Grand potential of free fermions on a three-dimensional net with coordination 3 and 6 at T = 1/2

The infinite net has sites A, B and C in each cell (r₁,r₂,r₃). The bonds are A–A(0,0,1), A–B, A–B(0,1,0), A–C, A–C(0,0,−1), B–C(−1,0,0) and their translates, where a bare letter means cell 0. Spinless fermions hop with the one-particle matrix h, whose elements are −1 on every bond, with site energies −1 on A, C and 1 on B measured from the chemical potential. With Boltzmann's constant 1, bound W = −1/6 − T ln 2 − Ω, where Ω is the grand potential per site.

Bounds are rounded outwards (lower ones down, upper ones up), and the gaps between them come from the printed numbers. The factor by which the site weights grow is rounded up to a multiple of 1/2.

Over h's eigenvalues ε, Ω = ⟨ε⟩/2 − T⟨ln 2cosh(ε/2T)⟩. So W is the mean of g(x) = (1/2) ln cosh(√x) over the spectrum of x = h². As a sum of T ln(1 + x/ν²) over Matsubara frequencies ν, g has derivatives of alternating sign. The absolute entries of h map the site weights (5, 3, 3) to (27, 16, 16), at most 11/2 times as much, so x ≤ 121/4.

Summing the squares in a row of hᵏ gives the diagonal of h²ᵏ.
At A, h²: 7×1² = 7; h⁴: 7² + 4×3² + 14×1² = 99; h⁶: 19² + 2×17² + 2×14² + 2×9² + 4×5² + 10×2² + 32×1² = 1665; h⁸: 99² + 2×64² + 2×52² + 2×31² + 2×28² + 4×18² + 2×17² + 2×14² + 4×12² + 4×7² + 4×6² + 22×4² + 4×3² + 24×2² + 26×1² = 30583.
At B, h²: 4×1² = 4; h⁴: 4² + 12×1² = 28; h⁶: 2×9² + 6² + 4² + 12×2² + 30×1² = 292; h⁸: 28² + 4×18² + 6×14² + 4×12² + 3×6² + 10×4² + 2×3² + 12×2² + 54×1² = 4220.
At C, h²: 4×1² = 4; h⁴: 4² + 2×3² + 10×1² = 44; h⁶: 2×14² + 10² + 6² + 4×5² + 4×2² + 30×1² = 674; h⁸: 2×52² + 44² + 2×28² + 2×25² + 4×14² + 2×12² + 4×7² + 3×6² + 12×4² + 10×3² + 6×2² + 44×1² = 11888.

For k = 0, 1, …, the moments mₖ = ⟨xᵏ⟩ begin 1, 5, 57, 877, 46691/3, 296995, 5914053, 363681277/3. The means of (121/4 − x)xᵏ begin 101/4, 377/4, 3389/4, 131587/12, 2085671/12, 12280183/4.

A Gauss, Radau or Lobatto rule replaces the spectrum by a few weighted nodes with the same moments up to order K, fixing none, one or both ends of x's range as nodes. The others are the roots of a polynomial that is orthogonal under the weight which vanishes at those ends. The rule integrates a Hermite interpolant of g, whose remainder has one sign, so rules with a node at 0 give lower bounds and the others upper bounds.
K = 1: Lobatto gives (101/121) g(0) + (20/121) g(121/4), so W ≥ 0.397.
   Gauss gives g(5), so W ≤ 0.778.
K = 2: Radau gives (32/57) g(0) + (25/57) g(57/5), so W ≥ 0.588.
   Radau gives 0.9522 g(377/101) + 0.04779 g(121/4) ≈ 0.600 + 0.115, so W ≤ 0.715.
K = 3: Lobatto gives 0.48811 g(0) + 0.49315 g(3389/377) + 0.018741 g(121/4) ≈ 0 + 0.569 + 0.045, so W ≥ 0.614.
   Gauss, from the roots of 2x² − 37x + 71, gives 0.800333 g((37 − 3√89)/4) + 0.19967 g((37 + 3√89)/4) ≈ 0.3332 + 0.3342, so W ≤ 0.668.
K = 4: Radau, from the roots of 213x² − 5218x + 22125, gives 0.3695 g(0) + 0.5156 g(5.455) + 0.1149 g(19.04) ≈ 0 + 0.4258 + 0.2109, so W ≥ 0.636.
   Radau, from the roots of 37530x² − 591083x + 947021, gives 0.7471 g(1.810) + 0.2454 g(13.94) + 0.007514 g(121/4) ≈ 0.2682 + 0.3731 + 0.0181, so W ≤ 0.660.
K = 5: Lobatto, from the roots of x² − 22.4619x + 85.5727, gives 0.3442 g(0) + 0.51613 g(4.8622) + 0.137166 g(17.5997) + 0.002526 g(121/4) ≈ 0 + 0.39328 + 0.24020 + 0.00607, so W ≥ 0.6395.
   Gauss, from the roots of 12264x³ − 361806x² + 2409187x − 2178521, gives 0.5913 g(1.070) + 0.32438 g(8.2104) + 0.08427 g(20.22) ≈ 0.1361 + 0.3528 + 0.1603, so W ≤ 0.6492.

Gaps are relative to the last row's midpoint, W ≈ 0.644, and some odd K are skipped.
K | W ≥ | W ≤ | gap/W
6 | 0.6424 | 0.6473 | 0.76%
7 | 0.6431 | 0.6453 | 0.34%
8 | 0.6437 | 0.6449 | 0.19%
10 | 0.64403 | 0.64430 | 0.042%
12 | 0.644119 | 0.644183 | 0.0099%
14 | 0.644142 | 0.644159 | 0.0026%
These rules and 14 exact moments took 0.3 s. The high-temperature series begins 5/4 − 19/8 + 877/90 − 793747/15120 ≈ −43.88, with growing terms. Over a range of T, K = 8 gives:
T | W ≥ | W ≤
2 | 0.282579 | 0.282580
1 | 0.465427 | 0.465438
1/2 | 0.6437 | 0.6449
1/4 | 0.763 | 0.775
1/8 | 0.827 | 0.855

Now reverse the hopping's sign on the A–C(0,0,−1) bonds.
At A, h²: 7×1² = 7; h⁴: 7² + 18×1² = 67; h⁶: 3×11² + 2×9² + 2×8² + 4×2² + 36×1² = 705.
At B, h²: 4×1² = 4; h⁴: 4² + 12×1² = 28; h⁶: 2×9² + 6² + 4² + 2×2² + 30×1² = 252.
At C, h²: 4×1² = 4; h⁴: 4² + 12×1² = 28; h⁶: 2×8² + 2×6² + 34×1² = 234.
The moments become 1, 5, 41, 397, 12707/3, 48355, …, first differing at m₂. With the same K for both models, it takes K = 3 to prove that this lowers Ω, by W ≥ 0.671 against the old bound, W ≤ 0.668.